Ground-space overlaps and the gap of a 5-state chain with a matrix-product ground state

On an infinite chain with the states |0⟩, |1⟩, |2⟩, |3⟩, |4⟩, Ω has amplitudes ⋯A(s₁)A(s₂)⋯, where
A(0) = [[1,0,1], [0,−1,0], [1,0,−1]]
A(1) = [[0,1,0], [−1,0,1], [0,−1,0]]
A(2) = [[0,1,0], [−1,0,−1], [0,−1,0]]
A(3) = [[1,0,1], [0,1,0], [1,0,−1]]
A(4) = [[0,0,1], [0,0,0], [1,0,1]]
In H = Σhᵢ, each h projects 2 adjacent sites on the kernel of their density matrix in Ω. Bound the bulk gap Δ.

All bounds are rounded outwards (lower ones down, upper ones up). Percentages come from the printed bounds.

The entries of A(s₁)A(s₂) give the 2-site states that occur in Ω:
(1,1): 2|00⟩ + 2|03⟩ + |04⟩ − |11⟩ − |12⟩ − |21⟩ − |22⟩ + 2|30⟩ + 2|33⟩ + |34⟩ + |40⟩ + |43⟩ + |44⟩
(1,2): −|10⟩ + |13⟩ − |20⟩ + |23⟩ − |41⟩ − |42⟩
(1,3): 2|04⟩ + |11⟩ − |12⟩ + |21⟩ − |22⟩ + 2|34⟩ − |40⟩ − |43⟩ + |44⟩
(2,1): |01⟩ + |02⟩ + |14⟩ − 2|20⟩ − 2|23⟩ − |24⟩ − |31⟩ − |32⟩
(2,2): |00⟩ − |03⟩ − 2|11⟩ − 2|12⟩ − |30⟩ + |33⟩
(2,3): −|01⟩ + |02⟩ − 2|10⟩ − 2|13⟩ − 2|24⟩ + |31⟩ − |32⟩
(3,1): −|04⟩ + |11⟩ + |12⟩ + |21⟩ + |22⟩ − |34⟩ + 2|40⟩ + 2|43⟩ + |44⟩
(3,2): 2|01⟩ + 2|02⟩ + |10⟩ − |13⟩ + |20⟩ − |23⟩ + 2|31⟩ + 2|32⟩
(3,3): 2|00⟩ + 2|03⟩ − |11⟩ + |12⟩ − |21⟩ + |22⟩ + 2|30⟩ + 2|33⟩ + 2|44⟩
They span 9 of 25 dimensions. Products of length 2 span all 3×3 matrices and 3 sites have exactly 9 zero-energy states. So on any longer stretch those differ only by their end indices, and Ω is the infinite chain's only one.

Lower bounds. Let εₘ be the least nonzero level of m consecutive terms with open ends. Terms more than 1 apart commute, so their products are ≥ 0, and ‖h‖ ≤ 1. Squaring the block and adding its translates, as Knabe did, then gives Δ ≥ (mεₘ − 1)/(m − 1), which no length below makes positive. A semidefinite program also looks for a γ for which H² − γH splits into positive m-term pieces and positive distant products, so Δ ≥ γ.
m | largest matrix | εₘ ≥ | unknowns in the program | γ | seconds
2 | 63 | 0.0643 | 72 | fails (≈ −0.77) | 0.1
3 | 313 | 0.0795 | – | not run | 0.1

The transfer map E(X) = ΣA(s)XA(s)ᵀ is [[2,2,2,2,3], [2,−2,−2,3,−1], [2,0,2,0,2], [2,3,−2,−2,−1], [3,−1,2,−1,3]] on X₁₁,X₁₃,X₂₂,X₃₁,X₃₃ and [[0,−2,0,0], [−2,0,0,0], [2,0,0,0], [0,2,0,0]] on X₁₂,X₂₁,X₂₃,X₃₂. From (x + 5)(x + 2)x²(x − 2)(x − 7)(x³ − x² − 11x + 6) = 0 its top eigenvalue is λ = 7, with left eigenvector L = [[6,0,1], [0,4,0], [1,0,6]] and right R = [[26,0,−5], [0,24,0], [−5,0,34]]. The next in modulus is −5, so the correlation length is 2.97.

Inner products of n-site ground states are entries of Eⁿ, here block by block:
E²: [[25,3,6,3,15], [−1,18,−4,−7,−2], [14,2,12,2,16], [−1,−7,−4,18,−2], [15,2,20,2,24]]; [[4,0,0,0], [0,4,0,0], [0,−4,0,0], [−4,0,0,0]]
E³: [[119,38,80,38,126], [6,−57,−36,68,−28], [108,14,76,14,110], [6,68,−36,−57,−28], [150,8,110,8,153]]; [[0,−8,0,0], [−8,0,0,0], [8,0,0,0], [0,8,0,0]]
They fix δ = ‖G_XY G_YZ − G_XYZ‖, where G projects on the zero-energy states of adjacent stretches X, Y, Z. Following Fannes, Nachtergaele and Werner, cover the chain by blocks XY of m terms, s = |X| = |Z| sites apart. Each is at least εₘ(1 − G), and those projectors add up to an operator with gap at least 1 − 2δ. Averaging over the s placements gives Δ ≥ (s/m)εₘ(1 − 2δ):
2+1+2 sites: δ ≤ 0.828, no bound
2+2+2 sites: δ ≤ 0.492, Δ ≥ (2/3)·0.0795·0.016 ≥ 0.000848
Nachtergaele's martingale method instead sorts an excitation by the leftmost site Z at which it leaves the ground space. If YZ has n sites and m terms, X is infinite and δ√n < 1, then Δ ≥ εₘ(1 − δ√n)²/m:
∞+2+1 sites: δ ≤ 0.517, δ√3 ≤ 0.896, Δ ≥ 0.0643·0.104²/2 ≥ 0.000347
∞+3+1 sites: δ ≤ 0.35, δ√4 ≤ 0.7, Δ ≥ 0.0795·0.3²/3 ≥ 0.00238

One site has density matrix [[800,0,0,608,137], [0,520,208,0,0], [0,208,440,0,0], [608,0,0,800,137], [137,0,0,137,562]]/3122. A single mode Σₓe^(ikx)(Oₓ − ⟨O⟩)Ω is orthogonal to Ω, so Δ is at most its energy f/S, where f and S are the Fourier sums over all x of ⟨O₀†HOₓ⟩ and of the connected Cₓ = ⟨O₀†Oₓ⟩. Cₓ and S come from unrounded values. The 9 best distinct bounds from the |s⟩⟨t|, with k the best multiple of π/2 or π/3 for each O:
O | ⟨O⟩ | C₀, C₁, C₂ | f | k | S | Δ ≤
|0⟩⟨1| | 0 | 260/1561, 0.0253, 0.00356 | 0.194 + 0.0464 cos k | 0 | 0.227 | 1.06
|0⟩⟨4| | 0.0439 | 0.178, −0.0291, 0.0325 | 0.2140 − 0.006134 cos k | π | 0.4357 | 0.506
|1⟩⟨0| | 0 | 400/1561, 0.0253, 0.00356 | 0.291 + 0.0257 cos k | 0 | 0.317 | 1.000
|1⟩⟨1| | 0.167 | 0.139, 0.0219, 0.00798 | 0.16387 + 0.0041111 cos k | 0 | 0.21320 | 0.788
|1⟩⟨2| | 0.0666 | 0.136, −0.00810, −0.00360 | 0.156 − 0.00210 cos k | 2π/3 | 0.150 | 1.05
|2⟩⟨0| | 0 | 400/1561, 36/10927, −0.00654 | 0.282 + 0.00716 cos k | π/2 | 0.268 | 1.06
|2⟩⟨1| | 0.0666 | 0.162, −0.00810, −0.00360 | 0.1738 + 0.001528 cos k | 2π/3 | 0.1756 | 0.986
|4⟩⟨0| | 0.0439 | 0.254, −0.0291, 0.0325 | 0.2293 + 0.01730 cos k | π | 0.5119 | 0.415
|4⟩⟨4| | 0.180 | 0.148, 0.0275, 0.00275 | 0.1234 + 0.02474 cos k | 0 | 0.2202 | 0.673
Optimizing a plane wave of one tensor that replaces the A's on 1, 2, 3 sites (36, 180, 900 parameters, 9 s) gives Δ ≤ 0.0346, 0.0273, 0.0263 at k = π.

So 0.00238 ≤ Δ ≤ 0.0263, a width of 91% of the upper bound. Overlapping blocks reach 3.2% of the upper bound, and the martingale method 9.0%.